Sturmian bounds for He₂H₆⁹⁺ as a piece of the square lattice

Nuclei 1–8, of charges 1, 2, 1, 1, 1, 1, 2, 1, are fixed in the xy plane at (0,0), (0,1), (1,1), (1,2), (2,1), (2,2), (3,2) and (3,3), in units of 0.6. An electron in ℝ³, at distances r₁, …, r₈ from them, has H = −½Δ − 1/r₁ − 2/r₂ − 1/r₃ − 1/r₄ − 1/r₅ − 1/r₆ − 2/r₇ − 1/r₈ in atomic units. We enclose its ground energy E.

Bounds are rounded outwards (lower ones down, upper ones up), and the ratios Mv/v up for E's lower bound and down for its upper one. Gaps and percentages of −E come from the printed bounds.

The point group C₂h makes the sites within {1,8}, {2,7}, {3,6} and {4,5} equivalent. The table gives the distances Rᵢⱼ, the potential of the other charges Zⱼ, and ⟨H⟩ (rounded up) in each nucleus's own 1s orbital. Distances, overlaps and matrices are shown rounded, but used unrounded.
site | to 1 | to 2 | to 3 | to 4 | to 5 | to 6 | to 7 | to 8 | Σ Zⱼ/Rᵢⱼ | 1s energy
1 | 0 | 0.6 | 0.849 | 1.34 | 1.34 | 1.70 | 2.16 | 2.55 | 7.91 | −6.06
2 | 0.6 | 0 | 0.6 | 0.849 | 1.2 | 1.34 | 1.90 | 2.16 | 7.61 | −8.79
3 | 0.849 | 0.6 | 0 | 0.6 | 0.6 | 0.849 | 1.34 | 1.70 | 11.1 | −7.30
4 | 1.34 | 0.849 | 0.6 | 0 | 0.849 | 0.6 | 1.2 | 1.34 | 10.0 | −7.15
Site 2 gives E ≤ −8.79, and merging all 10 units of charge gives E ≥ −50.

In the inner product of −½Δ + k²/2, k/rᵢ = Σₙ Pᵢₙ/n, where Pᵢₙ projects on the n² Sturmians of shell n about site i (hydrogen orbitals, all with exponent k). So H ≥ −k²/2 exactly when K = Σ ZᵢPᵢₙ/n is at most k (Birman–Schwinger). Past shell N, replacing 1/n by 1/(N+1) raises K and gives a lower bound on E, while replacing it by 0 gives an upper bound. As Σₙ Pᵢₙ = 1, either leaves a finite matrix.

For N = 1, K ≤ 5 + ½Σ ZᵢPᵢ₁, and that sum's nonzero eigenvalues are those of Mᵢⱼ = S(Rᵢⱼ)Zⱼ, with the overlap S(R) = (1+kR)e^(−kR). For a positive v, the top one lies between the least and greatest (Mv)ᵢ/vᵢ (Collatz–Wielandt). At k = 6.1, S(0.6) = 0.120, S(0.849) = 0.035, S(1.2) = 0.0055, S(1.34) = 0.0026 and the rest are under 0.0005. Here are M, with its columns summed over equivalent sites, and a v:
M | 1,8 | 2,7 | 3,6 | 4,5 | v | Mv/v
1 | 1.000 | 0.240 | 0.035 | 0.005 | 1 | 1.521
2 | 0.120 | 2.000 | 0.122 | 0.040 | 2 | 2.142
3 | 0.035 | 0.245 | 1.035 | 0.240 | 1 | 1.800
4 | 0.005 | 0.081 | 0.240 | 1.035 | 1 | 1.442
So K ≤ 5 + 2.142/2 ≤ 6.1, and E ≥ −18.605.
For the upper bound, K ≥ Σ ZᵢPᵢ₁. At k = 3.1, S(0.6) = 0.445, S(0.849) = 0.262, S(1.2) = 0.114, S(1.34) = 0.081, S(1.70) = 0.032, S(1.90) = 0.019, S(2.16) = 0.0094 and S(2.55) = 0.0033. Here are M, with its columns summed over equivalent sites, and a v:
M | 1,8 | 2,7 | 3,6 | 4,5 | v | Mv/v
1 | 1.003 | 0.909 | 0.294 | 0.161 | 3 | 3.223
2 | 0.455 | 2.038 | 0.526 | 0.376 | 5 | 3.137
3 | 0.294 | 1.052 | 1.262 | 0.890 | 5 | 3.201
4 | 0.161 | 0.752 | 0.890 | 1.262 | 4 | 3.435
So K reaches 3.137 ≥ 3.1, and E ≤ −4.805.

More shells, with k tuned, give these bounds in interval arithmetic. Only functions invariant under C₂h are needed, as the ground state is positive.
N | functions | tail 10/(N+1) | lower | upper | gap/(−E) | time
1 | 4 | 5 | −18.3 | −4.9 | 126% | 70 ms
2 | 16 | 10/3 | −12.5 | −7.4 | 48% | 50 ms
3 | 40 | 5/2 | −11.2 | −9.1 | 20% | 60 ms
4 | 80 | 2 | −10.82 | −10.00 | 7.7% | 70 ms
6 | 224 | 10/7 | −10.68 | −10.52 | 1.5% | 0.1 s
8 | 480 | 10/9 | −10.651 | −10.602 | 0.46% | 0.4 s
12 | 1456 | 10/13 | −10.641 | −10.627 | 0.13% | 4.9 s
13 | 1820 | 5/7 | −10.640 | −10.629 | 0.10% | 6.5 s
From N = 8 to 13 the gap falls like N^−3.1. The upper bound passes site 2's −8.79 by N = 3. An uncertified Ritz calculation in 398 Gaussians gives −10.636.

A cut only misprices the weight beyond it. Here, uncertified, are the N = 13 trial state's weights ⟨Pᵢₙ⟩ in percent, the Gaussians' ⟨1/rᵢ⟩ = −∂E/∂Zᵢ, and the same derivative of the N = 2 lower bound.
site | n=1 | 2 | 3 | 4 | 5 | n>5 | ⟨1/rᵢ⟩ | at N=2
1 | 3.3 | 13.6 | 24.4 | 23.9 | 17.3 | 17.5 | 0.877 | 1.55
2 | 15.7 | 22.3 | 24.7 | 19.0 | 10.0 | 8.3 | 1.25 | 2.32
3 | 32.3 | 36.0 | 20.1 | 6.9 | 2.5 | 2.2 | 1.73 | 1.92
4 | 23.8 | 41.5 | 24.8 | 6.6 | 1.5 | 1.8 | 1.59 | 1.68
So ⟨−½Δ⟩ ≈ −10.64 + 2×0.877 + 4×1.25 + 2×1.73 + 2×1.59 ≈ 2.8. Cutting only some sites from 8 shells to 2 drops the lower bound from −10.66 to −11.27 for {2,7} (5.7% of −E), −11.13 for {1,8} (4.4%), −10.75 for {3,6} (0.85%) and −10.74 for {4,5} (0.75%).

Changing the charge of {3,6}, at N = 8:
charge | E
0.25 | [−8.243, −8.185]
0.5 | [−9.006, −8.953]
0.75 | [−9.809, −9.758]
1 | [−10.651, −10.602]
1.25 | [−11.534, −11.482]
1.5 | [−12.455, −12.399]
E is concave in it, with slope −2⟨1/r₃⟩. So the chords from 1 to 0.5 and 1.5 prove 1.5 ≤ ⟨1/r₃⟩ ≤ 1.86.